Temple's bound by hand for the lowest Pᵉ level of charges −1, −1, +3 with masses 3, 1, 27

Particles 1, 2 and 3 have charges −1, −1, +3 and masses 3, 1, 27, and move in continuous space. With ħ = 1,
H = p₁²/6 + p₂²/2 + p₃²/54 − 3/r₁ − 3/r₂ + 1/r₁₂,
where r₁ and r₂ are measured from particle 3 and p₃ = −p₁ − p₂.
The Pᵉ sector has L = 1 and even parity. It has no s orbitals, so its continuum starts at E∞ = −3.0375, the 2p energy of the pair (1, 3), whose reduced mass is 2.7. Enclose its lowest level E₁ with a single exponential, relative to the binding energy B = E∞ − E₁.

Bounds are rounded outwards (lower ones down, upper ones up). Gaps and the final percentages come from the printed numbers.

Removing the recoil. Particle 3's kinetic energy and a share of particle 1's attraction form a hydrogenic problem, with no s wave in this sector, so p₃²/54 − 0.3/r₁ ≥ −27 × 0.3²/8. That leaves an atom with a fixed centre:
H ≥ H′ = p₁²/6 + p₂²/2 − 2.7/r₁ − 3/r₂ + 1/r₁₂ − 0.30375

The next level. Removing the positive term 1/r₁₂ lowers the first levels to −4.1625 (2p2p), −3.5375 (2p3p), −3.31875 (2p4p) and −3.2175 (2p5p). On 2p2p, 2p3p and 2p4p, r₁₂ has the matrix D ≈ [1.7945, −0.56069, −0.23062; −0.56069, 4.2250, −1.2368; −0.23062, −1.2368, 7.6999], and by Cauchy–Schwarz 1/r₁₂ is at least the operator that is D⁻¹ on them and 0 elsewhere (Bazley's projection). Adding D⁻¹ to their energies gives [−3.57387, 0.08739, 0.03167; 0.08739, −3.27616, 0.04459; 0.03167, 0.04459, −3.18077], with eigenvalues −3.5985, −3.2789 and −3.1534. 2p5p and the higher states stay put, so, rounding down, E₂ ≥ −3.279. With no level in between, (H − E₁)(H + 3.279) ≥ 0, which is Temple's E₁ ≥ ⟨H⟩ − σ²/(−3.279 − ⟨H⟩) for a state with ⟨H⟩ < −3.279 and variance σ².

An uncorrelated function. Take φ = A exp(−4.05r₁ − r₂), with wⱼ = xⱼ + iyⱼ, A = w₁z₂ − z₁w₂ and θᵢ the angle at particle i:
Hφ/φ ≈ −3.5560185 − 25/(27r₂) + 1/r₁₂ − 0.15 cos θ₃.
Here ⟨1/r₂⟩ = 0.5, ⟨1/r₁₂⟩ ≈ 0.4747835 and ⟨cos θ₃⟩ = 0, so ⟨H⟩ ≈ −3.5560185 − 0.4629630 + 0.4747835 = −3.544198, which rounds up to −3.54419. Also ⟨1/r₁₂²⟩ ≈ 0.2916528, ⟨1/r₂²⟩ = 1/3, ⟨1/(r₂r₁₂)⟩ ≈ 0.3008548, ⟨cos² θ₃⟩ = 0.2 and ⟨cos θ₃/r₁₂⟩ ≈ 0.03133976. The covariances of 1/r₂, 1/r₁₂ and cos θ₃ are
[0.08333, 0.06346, 0; 0.06346, 0.06623, 0.03134; 0, 0.03134, 0.2000].
Weighted by the coefficients in Hφ/φ, the diagonal gives 0.0714420 + 0.0662300 + 0.0045000 and the cross terms −0.1269205, so σ² ≈ 0.015252. Subtracting 0.015252/0.26519 gives −3.6018 ≤ E₁ ≤ −3.54419.

A correlated function. Take φ = A exp(−4.05r₁ − 1.1r₂ + 0.05r₁₂):
Hφ/φ ≈ −3.6665741 − 97/(135r₂) + 13/(15r₁₂) + 0.0675 cos θ₁ + 0.055 cos θ₂ − 0.165 cos θ₃.
Here ⟨1/r₂⟩ ≈ 0.526374, ⟨1/r₁₂⟩ ≈ 0.494778, ⟨cos θ₁⟩ ≈ 0.256680, ⟨cos θ₂⟩ ≈ 0.945051 and ⟨cos θ₃⟩ ≈ −0.0116673, so ⟨H⟩ ≈ −3.6665741 − 0.3782095 + 0.4288076 + 0.0173259 + 0.0519778 + 0.0019251 = −3.5447472, which rounds up to −3.54474. The covariances of 1/r₂, 1/r₁₂, cos θ₁, cos θ₂ and cos θ₃ are
[0.09295, 0.06848, 0.03382, −0.01786, 2.205e-4; 0.06848, 0.07089, −0.003967, −0.01461, 0.03382; 0.03382, −0.003967, 0.1881, −0.007213, −0.1767; −0.01786, −0.01461, −0.007213, 0.009015, −0.008819; 2.205e-4, 0.03382, −0.1767, −0.008819, 0.1995].
Weighted by the coefficients in Hφ/φ, the diagonal gives 0.047987 + 0.053246 + 0.000857 + 0.000027 + 0.005431 and the cross terms −0.094591, so σ² ≈ 0.01296. Subtracting 0.01296/0.26574 gives −3.5936 ≤ E₁ ≤ −3.54474.

For scale, a separate calculation with 91 Hylleraas terms gives −3.547286 ≤ E₁ ≤ −3.547265, whose upper end gives B ≈ 0.510. These are several choices of exp(−αr₁ − βr₂ + γr₁₂), some tuned on a coarse grid:
choice | α, β, γ | E₁ ≤ | σ² | E₁ ≥ | gap/B
hydrogenic | 4.05, 1.4464…, 0 | −3.4660 | 0.104 | −4.023 | 1.1
tuned for ⟨H⟩ at γ = 0 | 4.05, 1, 0 | −3.54419 | 0.015252 | −3.6018 | 0.11
tuned for Temple at γ = 0 | 4.05, 1, 0 | −3.54419 | 0.015252 | −3.6018 | 0.11
tuned for ⟨H⟩ | 4.05, 1.1, 0.05 | −3.54474 | 0.01296 | −3.5936 | 0.096
tuned for Temple | 4.05, 1.1, 0.05 | −3.54474 | 0.01296 | −3.5936 | 0.096
exact cusps | 4.05, 1.4464…, 0.375 | −3.5159 | 0.0924 | −3.906 | 0.76

One more term, ψ = (1 + t f) A exp(−4.05r₁ − 1.1r₂ + 0.05r₁₂), with t chosen for the lower bound:
f | t | E₁ ≤ | σ² | E₁ ≥ | gap/B
r₁₂² | −0.0061 | −3.5439 | 0.01243 | −3.5909 | 0.092
r₁r₂ cos θ₃ | 0.024 | −3.54547 | 0.0106 | −3.5853 | 0.078
r₂² | 0.041 | −3.5355 | 0.01297 | −3.5861 | 0.099
The table leaves out f = r₁₂, (r₁ − r₂)², r₁r₂, r₁, r₂ and (r₁₂ − r₂), each of which removes under 3% of the lower bound's error. For f = r₁r₂ cos θ₃, in Lehmann's form, E₁ ≥ −3.279 + ‖(H + 3.279)ψ‖²/⟨ψ|H + 3.279|ψ⟩ ≈ −3.279 − (0.08358 − 0.1658t + 3.377t²)/(0.2657 + 0.05503t − 1.330t²), which at t = 0.024 is at least −3.5853.

Measured from −3.547265, that function's upper bound is 0.35% of B higher and its lower bound 7.5% lower, against 120% without repulsion. Bazley's small matrix itself gives E₁ ≥ −3.599, which is 10% lower.